Raising a lower bound a few Pauli strings at a time: two O–O σ bonds and two lone pairs of trioxidane

Trioxidane (H₂O₃, SMILES OOO, with its heavy atoms numbered from the left). Bond lengths in Å: O1–O2, O2–O3 1.39. We keep 8 electrons in 8 localized RHF/cc-pVDZ orbitals, and freeze the other 18. Filled in the mean field: 1 = σ(O1–O2), 2 = σ(O2–O3), 3 = p(O2), 4 = p(O1). Empty: 5 = σ*(O1–O2), 6 = σ*(O2–O3), 7 = outer p(O2), 8 = outer p(O1). Outer orbitals lie beyond the valence shells.

We keep only the states in which each of the orbital pairs (1, 5), (2, 6), (3, 7) and (4, 8) holds one up and one down electron. Each electron is then a qubit, which is 0 in the first orbital of its pair and 1 in the second. Qubits 1, 2, 3 and 4 are the pairs' up electrons, and 5, 6, 7 and 8 their down electrons. Leaving out states can only raise the energy, so a lower bound for these qubits is not one for the whole active space. In Pauli strings, with rounded coefficients in millihartree and without its constant or any very small terms, H is defined as the average of this sum and its image under the exchange of qubits 1 ↔ 5, 2 ↔ 6, 3 ↔ 7 and 4 ↔ 8:
13 X1 − 847 Z1 − 108 X2 − 849 Z2 + 31 X3 − 1307 Z3 + 33 X4 − 1278 Z4 − 109 X1X2 + 2 Y1Y2 + 153 X1X3 − 37 X1Z3 − 6 Y1Y3 + 4 Z1X3 − 3 Z1Z3 − 146 X1X4 + 36 X1Z4 + 5 Y1Y4 + 10 Z1X4 − 3 Z1Z4 + 222 X1X5 − 9 X1Z5 + 15 Z1Z5 − 138 X1X6 + 4 Z1Z6 + 185 X1X7 − 55 X1Z7 + 12 Z1X7 + 2 Z1Z7 − 175 X1X8 + 51 X1Z8 + 19 Z1X8 − 153 X2X3 + 37 X2Z3 + 6 Y2Y3 + 4 Z2X3 − 3 Z2Z3 − 15 X2X4 + 9 X2Z4 − 3 Y2Y4 − 3 Z2X4 + 222 X2X6 + 9 X2Z6 + 15 Z2Z6 − 185 X2X7 + 55 X2Z7 + 12 Z2X7 + 2 Z2Z7 − 18 X2X8 + 4 Z2X8 − 2 Z2Z8 + 8 X3X4 + 4 X3Z4 − 3 Z3X4 + 152 X3X7 − 73 X3Z7 + 20 Z3Z7 + 9 X3X8 + 4 X3Z8 − 3 Z3X8 + 149 X4X8 − 56 X4Z8 + 16 Z4Z8

E₀ is the lowest eigenvalue of this H. Its energy is linear in the moments, the expectation values of Pauli strings. As H is real, we can take the state to be real, so that strings with an odd number of Y's have moment zero. We also average the state over the exchange, so that a string and its image have the same moment. Minimizing ⟨H⟩ over all values of the moments that meet a chosen set of necessary conditions is a semidefinite program, and gives a lower bound (the moment or sum-of-squares hierarchy, or bootstrap).

The conditions that we impose are:
- Box bounds: every moment is within ±1.
- The square O†O has ⟨O†O⟩ ≥ 0 for every real combination O of the operators in a chosen basis, so that their moment matrix ⟨A†B⟩ is positive semidefinite. The basis can hold 1 and any string on one or two qubits, times i if it has an odd number of Y's. Products follow from X² = Y² = Z² = 1, XY = iZ, YZ = iX and ZX = iY. A moment enters the program when it first appears in H or in a condition, so a larger basis can bring new unknowns. So we test a candidate on the known part of its matrix, leaving out the operators whose products with it are new moments.

This H is small enough to diagonalize, so we do that first. To make a trial state, we take the main kets of the exact lowest state, and optimize and round their amplitudes. This trial state, which we don't normalize, gives an upper bound. Its kets give the qubits in order, with Z = 1 on 0 and Z = −1 on 1.
ψ = 200|00000000⟩ − 24|01000100⟩ − 23|10001000⟩ − 11|00010001⟩ − 10|00100010⟩ − 6|00101000⟩ + 6|00011000⟩ + 6|00100100⟩ − 6|10000010⟩ + 6|01000010⟩ + 6|10000001⟩ + 5|10010000⟩ + 5|01001000⟩ + 5|10000100⟩ + 5|00001001⟩ − 4|10100000⟩ + 4|01100000⟩ − 4|00001010⟩ + 4|00000110⟩ + 3|11001100⟩ + 2|11000000⟩ + 2|00001100⟩ + 2|10101010⟩ + 2|01100110⟩ + 2|10011001⟩ + |11100100⟩ − |10101100⟩ + |01101100⟩ − |11001010⟩ + |11000110⟩ + |01001110⟩ + |01010101⟩
Its energy is U ≈ −4318.448, and its correlation energy, counted from its first ket, is 100. By the gap we mean U minus the lower bound, and by a gain or loss a rise or fall of the lower bound. We also use E₀ to judge our progress and decide when to stop.

We start with these operators in the basis:
Basis: 1
The bound is then −7121.

At each step we look for single operators or small groups that would rule out the current minimizer, and shortlist them, mainly by cheap estimates that use ψ. We try each candidate by solving again, and keep the one that raises the bound most per operator. Those that we show or work through are picked afterwards: the winner, and a sample that favours large gains and violations. Choices are made before rounding, and ties or very near ties are broken arbitrarily. Gains, losses and computed bounds follow from the rounded gaps, so a very small gain or loss shows as zero. Moments, matrix entries, weights and other diagnostics are each rounded from unrounded values, so they can disagree in the last digits, or show as zero when small. Numbers are computed in floating point unless they are called proved. Proved bounds are rounded outwards, and the windows between them come from the printed numbers, as do percentages. By the minimizer we mean the optimal moments, taken near their analytic centre if they aren't unique.

Step 1. The gap is 2803. We try 12 candidates, and show 4.
The off-diagonal moments that lower the minimizer's energy most, relative to ψ, are ⟨X1X7⟩ = −1 (−0.05 in ψ; coefficient 185 in ⟨H⟩, counting every term with this moment), ⟨X2X7⟩ = 1 (0.05 in ψ; coefficient −185 in ⟨H⟩) and ⟨X1X5⟩ = −1 (−0.22 in ψ; coefficient 222 in ⟨H⟩).
Gains from some candidates: X1, X2 and Z3 → 100; X1, X2 and Z7 → 136; X1X2, X2Z3 and X2X7 → 344; X1X3 and X3X5 → 271.
A larger group can help where its members can't. So when progress is slow, we may also add many of a block's operators at once, and repeatedly drop those that the certificate needs least. Of the groups along the way that are small enough for one step (never over 14) and keep over 15% of the gain that the pruning starts with, we take the one that gains most per operator. Blocks that lack fewer than four operators are left out. A dash means that the operators added gain too little to be worth pruning, or that pruning left no such group. The pruning starts from only 40 of the missing operators.
missing operators | group left by pruning | its gain | per operator
276 | Z1, X1X2, X1X5, X1X6, X1X7 | 985 | 197
We keep Z1, X1X2, X1X5, X1X6 and X1X7.

The dual solution is a certificate: it writes ⟨H⟩ as the bound plus nonnegative terms, such as weighted squares. A term's slack is its value in ψ, so the slacks add up to the gap and show where the bound, or ψ, falls short. In a tight certificate, an operator's square can therefore have a large weight only if the operator nearly annihilates ψ. A certificate's split into squares isn't unique, so squares that we quote in different places can come from different splits.

Step 2. The gap is 1818. We try 29 candidates, and show 9.
Terms with most slack, taking at most one from each block: the square of X1X2 + 0.83 X1X6 − 0.72 X1X7 − 0.58 X1X5 + … with weight 134 has 258; 175(1 − ⟨X1X8⟩) has 166; 146(1 − ⟨X1X4⟩) has 140.
(a) The minimizer has ⟨X2Z3⟩ = −1 (0.00 in ψ; coefficient 37 in ⟨H⟩), ⟨X2Z7⟩ = −1 (0.00 in ψ; coefficient 55 in ⟨H⟩) and ⟨X2X6⟩ = −0.93 (−0.23 in ψ; coefficient 222 in ⟨H⟩). For O = X1X2 + X1Z3 + X1X6,
⟨O†O⟩ = 3 + 2⟨X2Z3⟩ + 2⟨X2X6⟩ + 2⟨X2Z7⟩ = 3.00 − 2.00 − 1.86 − 2.00 = −2.86, against 2.5 in ψ.
Adding X1Z3 would constrain ⟨X3Z7⟩, ⟨X1Z7⟩, ⟨X2Z7⟩, ⟨X1Z3⟩ and ⟨X2Z3⟩, whose box-bound terms have slack 73 + 55 + 55 + 37 + 37 = 257. It gains 206.
(b) The minimizer has ⟨X1⟩ = −1 (0.00 in ψ; coefficient 13 in ⟨H⟩), ⟨X1Z5⟩ = 1 (0.00 in ψ; coefficient −9 in ⟨H⟩) and ⟨Z1⟩ = 0.99. For O = Z1 − X5 − 1,
⟨O†O⟩ = 3 − 2⟨X1Z5⟩ − 2⟨Z1⟩ + 2⟨X1⟩ = 3.00 − 2.00 − 1.98 − 2.00 = −2.98, against 1.1 in ψ.
Adding X5 would bring in the new moments ⟨X1X2X5⟩ and ⟨X1X3X5⟩, and constrain ⟨X1⟩ and ⟨X1Z5⟩, whose box-bound terms have slack 13 + 9 = 22. It gains 19.
Gains from other candidates: X1 → 141; X1 and X1Z3 → 382; X1 and X1Z7 → 333; X1X4 → 176; iX1Y5 → 41; X1Z7 → 168; X1X8 → 201.
We keep X1Z3. The new certificate has X1Z3 in the square of X1X7 − 0.88 X1Z3 + 0.75 X1X5 − 0.51 X1X2 + …, with weight 42, and its cross terms with X1Z3 supply all of the coefficient 37 of ⟨X2Z3⟩ in ⟨H⟩.

Step 3. The gap is 1612. We try 29 candidates, and show 7.
(a) The minimizer has ⟨X2X8⟩ = 1 (0.00 in ψ; coefficient −18 in ⟨H⟩), ⟨X2X4⟩ = 1 (0.00 in ψ; coefficient −15 in ⟨H⟩) and ⟨X2X6⟩ = −0.99 (−0.23 in ψ; coefficient 222 in ⟨H⟩). For O = X1X2 + X1X6 − X1X8,
⟨O†O⟩ = 3 + 2⟨X2X6⟩ − 2⟨X2X8⟩ − 2⟨X2X4⟩ = 3.00 − 1.98 − 2.00 − 2.00 = −2.98, against 2.5 in ψ.
Adding X1X8 would constrain ⟨X1X8⟩, ⟨X1X4⟩, ⟨X2X8⟩, ⟨X2X4⟩ and 2 more, whose box-bound terms have slack 166 + 140 + 18 + 15 + 11 = 350. It gains 210.
(b) The minimizer has ⟨X2⟩ = 1 (0.00 in ψ; coefficient −108 in ⟨H⟩). For O = X1 − X1X2 − X1X6,
⟨O†O⟩ = 3 − 4⟨X2⟩ + 2⟨X2X6⟩ = 3.00 − 4.00 − 1.98 = −2.98, against 2.5 in ψ.
Adding X1 would constrain ⟨X2⟩, ⟨X3⟩, ⟨Z3⟩ and ⟨X1⟩, whose box-bound terms have slack 108 + 31 + 13 + 13 = 165. It gains 176.
Gains from other candidates: X1, X1X4 and X1X8 → 581; X1X4 → 185; Z1Z7 → 4; iY1X8 → 123; X4X5 → 97.
We keep X1X8. The new certificate has X1X8 in the square of X1X8 + 0.98 Z1 − 0.83 X1X5 − 1 + …, with weight 88, and its cross terms with X1X8 supply all of the coefficient −175 of ⟨X1X8⟩ in ⟨H⟩.

Step 4. The gap is 1402. We try 29 candidates, and show 8.
(a) The minimizer has ⟨X3X8⟩ = −1 (0.00 in ψ; coefficient 9 in ⟨H⟩), ⟨X3X7⟩ = −1 (−0.10 in ψ; coefficient 152 in ⟨H⟩) and ⟨X3X4⟩ = −0.87 (0.00 in ψ; coefficient 8 in ⟨H⟩). For O = X1X3 + X1X7 + X1X8,
⟨O†O⟩ = 3 + 2⟨X3X7⟩ + 2⟨X3X8⟩ + 2⟨X3X4⟩ = 3.00 − 2.00 − 2.00 − 1.74 = −2.74, against 2.8 in ψ.
Adding X1X3 would constrain ⟨X3X7⟩ and ⟨X3X8⟩, whose box-bound terms have slack 137 + 9 = 146. It gains 136.
(b) The minimizer has ⟨X2⟩ = 1 (0.00 in ψ; coefficient −108 in ⟨H⟩) and ⟨X2X6⟩ = −1 (−0.23 in ψ; coefficient 222 in ⟨H⟩). For O = X1 − X1X2 − X1X6,
⟨O†O⟩ = 3 − 4⟨X2⟩ + 2⟨X2X6⟩ = 3.00 − 4.00 − 2.00 = −3.00, against 2.5 in ψ.
Adding X1 would constrain ⟨X2⟩, ⟨X4⟩, ⟨X3⟩, ⟨Z3⟩ and ⟨X1⟩, whose box-bound terms have slack 108 + 33 + 31 + 13 + 13 = 198. It gains 205.
Gains from other candidates: X1, X1X3 and X1Z7 → 412; iY1 → 53; Z7 → 10; X1Z2 → 21; X1X4 → 166; iX1Y7 → 146.
We keep X1. To see why X1 and X1Z3 go together, note that X1|00000000⟩ = X1Z3|00000000⟩. So this ket of ψ is annihilated by X1 − X1Z3. Its square averages to 0.021 in ψ, against 1.0 for X1 alone. The new certificate has X1 in the square of X1 − 0.99 X1Z3 − 0.05 X1X6 − 0.03 X1X2 + …, with weight 663, and its cross terms with X1 supply all of the coefficient −108 of ⟨X2⟩ in ⟨H⟩.

Step 5. The gap is 1197. We try 29 candidates, and show 7.
Terms with most slack: the square of X1X2 − 0.9 X1X7 + 0.85 X1X6 − 0.64 X1X5 + … with weight 115 has 258; 152(1 + ⟨X3X7⟩) has 137.
(a) The minimizer has ⟨Z1Z7⟩ = −1 (0.96 in ψ), ⟨Z1⟩ = 0.98 and ⟨Z3⟩ = 1.00. For O = X1 − X1Z3 − X1Z5,
⟨O†O⟩ = 3 − 2⟨Z3⟩ − 2⟨Z1⟩ + 2⟨Z1Z7⟩ = 3.00 − 2.00 − 1.96 − 2.00 = −2.96, against 1.0 in ψ.
Adding X1Z5 would bring in the new moments ⟨Z1X2⟩ and ⟨Z1X6⟩, and constrain ⟨Z1X4⟩, ⟨X1Z5⟩, ⟨Z1X3⟩ and ⟨Z1Z7⟩, whose box-bound terms have slack 10 + 9 + 4 + 4 = 27. It gains 27.
(b) The minimizer has ⟨X3X4⟩ = −0.93 (0.00 in ψ; coefficient 8 in ⟨H⟩). For O = X1X7 + 0.7 iX1Y7 + 0.7 X1X8,
⟨O†O⟩ = 1.98 − 1.4⟨Z3⟩ + 1.4⟨X3X4⟩ = 1.98 − 1.40 − 1.30 = −0.72, against 0.59 in ψ.
Adding iX1Y7 would bring in the new moment ⟨Y1Y7⟩. It gains 168.
Gains from other candidates: iY1 → 40; X1X3 → 163; iX1Y6 → 151; X1Z6 → 33; X5Z8 → 49.
We keep iX1Y7. Note that iX1Y7|00000000⟩ = −X1X7|00000000⟩. So this ket of ψ is annihilated by iX1Y7 + X1X7. Its square averages to 0.021 in ψ, against 1.0 for iX1Y7 alone. The new certificate has iX1Y7 in the square of X1X7 + 0.98 iX1Y7 − 0.17 X1X2 − 0.14 X1X6 + …, with weight 520.

Step 6. The gap is 1029. We try 30 candidates, and show 7.
(a) The minimizer has ⟨X1Z8⟩ = −1 (0.00 in ψ; coefficient 51 in ⟨H⟩), ⟨X4Z8⟩ = 1 (0.00 in ψ; coefficient −56 in ⟨H⟩) and ⟨X1X4⟩ = 0.98 (0.04 in ψ; coefficient −146 in ⟨H⟩). For O = X1Z4 + X1X5 − X1X8,
⟨O†O⟩ = 3 + 2⟨X1Z8⟩ − 2⟨X4Z8⟩ − 2⟨X1X4⟩ = 3.00 − 2.00 − 2.00 − 1.96 = −2.96, against 2.9 in ψ.
Adding X1Z4 would bring in the new moments ⟨X2Z8⟩ and ⟨Z3Z4⟩, and constrain ⟨X4Z8⟩, ⟨X1Z8⟩, ⟨X1Z4⟩, ⟨Z4⟩ and 2 more, whose box-bound terms have slack 56 + 51 + 36 + 11 + 13 = 167. It gains 156.
(b) The minimizer has ⟨Y2Y3⟩ = −1 (−0.05 in ψ; coefficient 6 in ⟨H⟩) and ⟨Z2⟩ = 1. For O = iX1Y6 + 0.7 X1X6 + 0.7 iX1Y7,
⟨O†O⟩ = 1.98 − 1.4⟨Z2⟩ + 1.4⟨Y2Y3⟩ = 1.98 − 1.40 − 1.40 = −0.82, against 0.55 in ψ.
Adding iX1Y6 would bring in the new moment ⟨Y1Y6⟩, and constrain ⟨Z2⟩ and ⟨Y2Y3⟩, whose box-bound terms have slack 27 + 6 = 33. It gains 181.
Gains from other candidates: Z5 → 38; Z6 and Z1Z6 → 9; X1Z6 → 22; iX1Y8 → 116; iX4Y7 and Y4Y7 → 85.
We keep iX1Y6. Note that iX1Y6|00000000⟩ = −X1X6|00000000⟩. So this ket of ψ is annihilated by iX1Y6 + X1X6. Its square averages to 0.065 in ψ, against 1.0 for iX1Y6 alone. The new certificate has iX1Y6 in the square of X1X6 + 0.97 iX1Y6 + 0.24 X1X2 − 0.08 X1 + …, with weight 437.

Step 7. The gap is 848. We try 30 candidates, and show 9.
Terms with most slack: 152(1 + ⟨X3X7⟩) has 137; 149(1 + ⟨X4X8⟩) has 133; the square of X1X5 − 0.97 X1X8 − 0.61 Z1 + 0.63 + … with weight 72 has 115.
(a) The minimizer has ⟨X3X8⟩ = −1 (0.00 in ψ; coefficient 9 in ⟨H⟩), ⟨X3X7⟩ = −1 (−0.10 in ψ; coefficient 152 in ⟨H⟩) and ⟨X3X4⟩ = −0.10. For O = X1X3 + 0.7 X1X7 + 0.7 X1X8,
⟨O†O⟩ = 1.98 + 1.4⟨X3X7⟩ + 1.4⟨X3X8⟩ + 0.98⟨X3X4⟩ = 1.98 − 1.40 − 1.40 − 0.10 = −0.92, against 1.8 in ψ.
Adding X1X3 would constrain ⟨X3X7⟩ and ⟨X3X8⟩, whose box-bound terms have slack 137 + 9 = 146. It gains 162.
(b) The minimizer has ⟨Z3X4⟩ = 1 (0.00 in ψ; coefficient −3 in ⟨H⟩), ⟨X4X8⟩ = −1 (−0.11 in ψ; coefficient 149 in ⟨H⟩), ⟨X3Z7⟩ = 0.01 and ⟨Z3X8⟩ = 0.00. For O = X1X4 − 0.6 X1Z3 + 0.6 X1X7 + 0.6 X1X8,
⟨O†O⟩ = 2.08 − 1.2⟨Z3X4⟩ + 1.2⟨X3X8⟩ + 1.2⟨X4X8⟩ − 0.72⟨X3Z7⟩ − 0.72⟨Z3X8⟩ + 0.72⟨X3X4⟩ = 2.08 (diagonal) − 3.68 (cross terms) = −1.60, against 1.9 in ψ.
Adding X1X4 would constrain ⟨X4X8⟩, ⟨X3X8⟩ and ⟨Z3X4⟩, whose box-bound terms have slack 133 + 9 + 3 = 145. It gains 141.
Gains from other candidates: Z4 and Z8 → 112; Z8 → 49; X1Z4 → 156; X1Z6 → 21; Z1Z6 → 8; X4X5 and X5Z8 → 103; X4X8 → 56.
We keep X1X3.

In tables, O combines the new operators, and perhaps some already in the basis, so that its square has a negative average at the minimizer.

Step 8. The gap is 686. We try 30 candidates, and show 10.
Off the diagonal, the energy is lowered most by ⟨X1X4⟩ = 0.96 (0.04 in ψ; coefficient −146 in ⟨H⟩), ⟨X4X8⟩ = −1 (−0.11 in ψ; coefficient 149 in ⟨H⟩), ⟨X4Z8⟩ = 1 (0.00 in ψ; coefficient −56 in ⟨H⟩) and ⟨X1Z8⟩ = −1 (0.00 in ψ; coefficient 51 in ⟨H⟩).
add | O | ⟨O†O⟩ | in ψ | gain
Z5 | Z1 + Z5 − 1 | −3.0 | 1.1 | 37
iY8 | X1X8 − 0.7 iY8 − 0.7 X1X5 | −0.77 | 1.9 | 42
Z8 | Z8 + 0.7 X1 − 0.7 | −0.82 | 0.59 | 48
X1X4 | X1Z3 − X1X4 − 0.7 X1 − 0.6 X1X8 | −2.1 | 1.3 | 131
X1Z4 | X1Z4 + X1X5 − X1X8 | −2.9 | 2.9 | 160
X1Z5 | X1 − X1Z3 − X1Z5 | −2.9 | 1.0 | 35
Z1Z5 | Z1 − Z1Z5 − 1 | −3.0 | 1.1 | 29
iY1X6 | X1X6 + iX1Y6 + iY1X6 | −2.9 | 1.0 | 7
X1Z8 | X1Z8 + 0.6 X1X3 + 0.6 X1X7 + 0.6 | −1.7 | 2.0 | 107
X4X8 | X4X8 − 0.7 X1X8 + 0.7 | −0.75 | 1.7 | 53
We keep X1Z4. Note that X1Z4|00000000⟩ = X1|00000000⟩. So this ket of ψ is annihilated by X1Z4 − X1. Its square averages to 0.018 in ψ, against 1.0 for X1Z4 alone. The new certificate has X1Z4 in the square of X1Z4 − 0.99 X1 − 0.04 X1X8 + 0.04 X1X5 + …, with weight 645, and its cross terms with X1Z4 supply all of the coefficient 51 of ⟨X1Z8⟩ in ⟨H⟩.

Step 9. The gap is 526. We try 29 candidates, and show 7.
Terms with most slack: 149(1 + ⟨X4X8⟩) has 133; the square of X1X8 − 0.96 X1X5 + 0.58 Z1 − 0.57 + … with weight 69 has 115; 20(1 + ⟨Z3Z7⟩) has 40.
add | O | ⟨O†O⟩ | in ψ | gain
iY1 | iY1 + X1X5 − X1X8 | −2.9 | 2.9 | 46
X1X4 | X1X4 − 0.8 X1Z3 + 0.8 X1X8 | −1.5 | 2.1 | 131
Z1X4 | Z1 − Z1X4 − 1.3 | −2.1 | 1.2 | 17
X1Z6 | X1Z3 − X1Z4 + X1Z6 | −3.0 | 1.0 | 28
iY1X7 | X1X7 + iX1Y7 + iY1X7 | −2.9 | 1.0 | 14
X1Z8 | X1 − X1Z4 − X1Z8 | −3.0 | 1.0 | 35
iY1X8 | iY1X8 − 0.8 X1 + 0.8 X1X8 | −1.3 | 0.73 | 19
We keep X1X4.

Step 10. The gap is 395. We try 29 candidates, and show 10.
Off the diagonal, the energy is lowered most by ⟨X4X8⟩ = −1.00 (−0.11 in ψ; coefficient 149 in ⟨H⟩), ⟨Z1X8⟩ = −1 (0.00 in ψ; coefficient 19 in ⟨H⟩), ⟨Z1X7⟩ = −1 (0.00 in ψ; coefficient 12 in ⟨H⟩) and ⟨Z2X7⟩ = −1 (0.00 in ψ; coefficient 12 in ⟨H⟩).
add | O | ⟨O†O⟩ | in ψ | gain
iY1 | iY1 − X1X4 − X1X8 | −3.0 | 2.8 | 53
X4, Z5, X8 | Z1 + X4 + Z5 + X8 | −8.0 | 5.8 | 68
Z5 | Z1 + Z5 − 1 | −2.9 | 1.1 | 37
iX1Y4 | iX1Y4 − 0.7 Z1 + 0.7 X1X4 | −0.82 | 0.51 | 137
Y1Y4 | Y1Y4 + 0.6 X1X4 + 0.6 X1Z4 + 0.6 | −1.6 | 0.89 | 18
iX1Y5 | iX1Y5 + 0.6 X1X5 + 0.6 iX1Y6 − 0.6 iX1Y7 | −1.4 | 0.85 | 13
X1Z5 | X1X4 + X1Z5 + X1X8 | −3.0 | 2.8 | 55
X1Z6 | X1Z3 − X1Z4 + X1Z6 | −3.0 | 1.0 | 32
Z1Z6 | Z1 − Z1Z6 − 1 | −2.9 | 1.0 | 8
Z1X8 | Z1 − Z1X8 − 1.4 | −1.6 | 1.3 | 19
We keep iX1Y4. Note that iX1Y4|00000000⟩ = −X1X4|00000000⟩. So this ket of ψ is annihilated by iX1Y4 + X1X4. Its square averages to 0.018 in ψ, against 1.0 for iX1Y4 alone. The new certificate has iX1Y4 in the square of X1X4 + 0.99 iX1Y4 − 0.39 X1Z4 + 0.37 X1 + …, with weight 546.

Step 11. The gap is 258.4. We try 29 candidates, and show 11.
Terms with most slack: 20(1 + ⟨Z3Z7⟩) has 40; 16(1 + ⟨Z4Z8⟩) has 32; 15(1 + ⟨Z2Z6⟩) has 30.
(a) The minimizer has ⟨Z1Z7⟩ = −1 (0.96 in ψ), ⟨Z1⟩ = 0.97 and ⟨Z3⟩ = 0.98. For O = X1 − X1Z3 − X1Z5,
⟨O†O⟩ = 3 − 2⟨Z3⟩ − 2⟨Z1⟩ + 2⟨Z1Z7⟩ = 3.00 − 1.96 − 1.94 − 2.00 = −2.90, against 1.0 in ψ.
Adding X1Z5 would bring in the new moments ⟨Z1X2⟩, ⟨Z1X6⟩ and ⟨Z1Z8⟩, and constrain ⟨Z1X8⟩, ⟨Z1X7⟩, ⟨Z1X4⟩, ⟨X1Z5⟩ and 2 more, whose box-bound terms have slack 19 + 12 + 10 + 9 + 8 = 58. It gains 55.1.
(b) For O = Z1 − Z1Z7 − 1,
⟨O†O⟩ = 3 − 2⟨Z3⟩ − 2⟨Z1⟩ + 2⟨Z1Z7⟩ = 3.00 − 1.96 − 1.94 − 2.00 = −2.90, against 1.0 in ψ.
Adding Z1Z7 would bring in the new moments ⟨Y1Y4Z7⟩ and ⟨Y1Y6Z7⟩, and constrain ⟨Z1Z7⟩, whose box-bound term has slack 4. It gains 4.0. The new minimizer satisfies this square mainly by moving ⟨Z1Z7⟩ from −1 to 0.96.
Gains from other candidates: iY1 → 50.8; X3, Z5 and X8 → 75.1; Z5, X7 and X8 → 76.3; X1Z2 → 31.3; Z1Z5 → 28.9; X1Z6 → 32.8; X1Z7 → 46.6; X1Z8 → 34.7; iY1X8 → 14.2.
We keep X1Z5.

Steps 12 to 20, showing only what we keep:
step | gap | add | O | ⟨O†O⟩ | in ψ | gain
12 | 203.3 | X1Z7 | X1 − X1Z3 − X1Z7 | −2.9 | 1.0 | 46.7
13 | 156.6 | X1Z2 | X1Z2 + 0.9 X1Z5 − 0.8 X1Z3 + 0.5 X1X3 | −3.3 | 1.5 | 42.9
14 | 113.7 | X1Z8 | X1 − X1Z4 − X1Z8 | −3.0 | 1.0 | 34.9
15 | 78.8 | iY1 | X1 + iY1 − X1Z5 | −2.8 | 1.1 | 30.9
16 | 47.9 | X1Z6 | X1 − X1Z2 − X1Z6 | −2.9 | 1.1 | 28.9
17 | 18.97 | iX1Y5 | iX1Y5 + 0.6 X1X5 + 0.6 iX1Y6 − 0.6 iX1Y7 | −1.4 | 0.85 | 7.55
18 | 11.42 | iX1Y2 | iX1Y4 − 0.7 iX1Y2 + 0.7 X1X4 | −0.81 | 0.59 | 3.02
19 | 8.40 | Y1Y5 | iX1Y5 − 0.6 Y1Y5 + 0.5 X1X5 + 0.3 | −0.070 | 0.015 | 2.58
20 | 5.82 | X2X6, Z2Z6, Z3Z6 | Z2Z6 − Z3Z6 + 0.3 X2X6 | −0.053 | 0.028 | 0.90

With 26 operators added, the bound is −4323.37 and the gap is 4.92. We stop here to keep the program small.

The sum-of-squares certificate for the conditions that we chose, rounded to rational numbers and verified in exact arithmetic, proves E₀ ≥ −4323.38. These are some of its main squares:
weight | operator | slack
616 | X1X4 + 0.99 iX1Y4 + 0.12 X1X8 − 0.09 + … | 0.59
609 | X1X7 + 0.98 iX1Y7 + 0.12 X1X3 + 0.13 + … | 0.95
332 | Z1 − 0.26 X1X5 − 0.21 iX1Y5 − 1.08 + … | 0.41
216 | X1X2 + 0.91 iX1Y2 + 0.47 X1X6 + 0.23 iX1Y6 + … | 0.44
177 | iX1Y6 + 0.97 X1X6 − 0.25 iX1Y2 − 0.08 X1 + … | 0.21
105 | X1 − 0.24 X1Z3 − 0.24 X1Z7 + 0.15 X1X5 + … | 1.04

With the trial state, we have proved −4323.38 ≤ E₀ ≤ −4318.44, a window of 4.94, or 4.9% of ψ's correlation energy. Our earlier diagonalization gave E₀ ≈ −4319.97, so the lower bound is off by 3.41 and the upper by 1.53.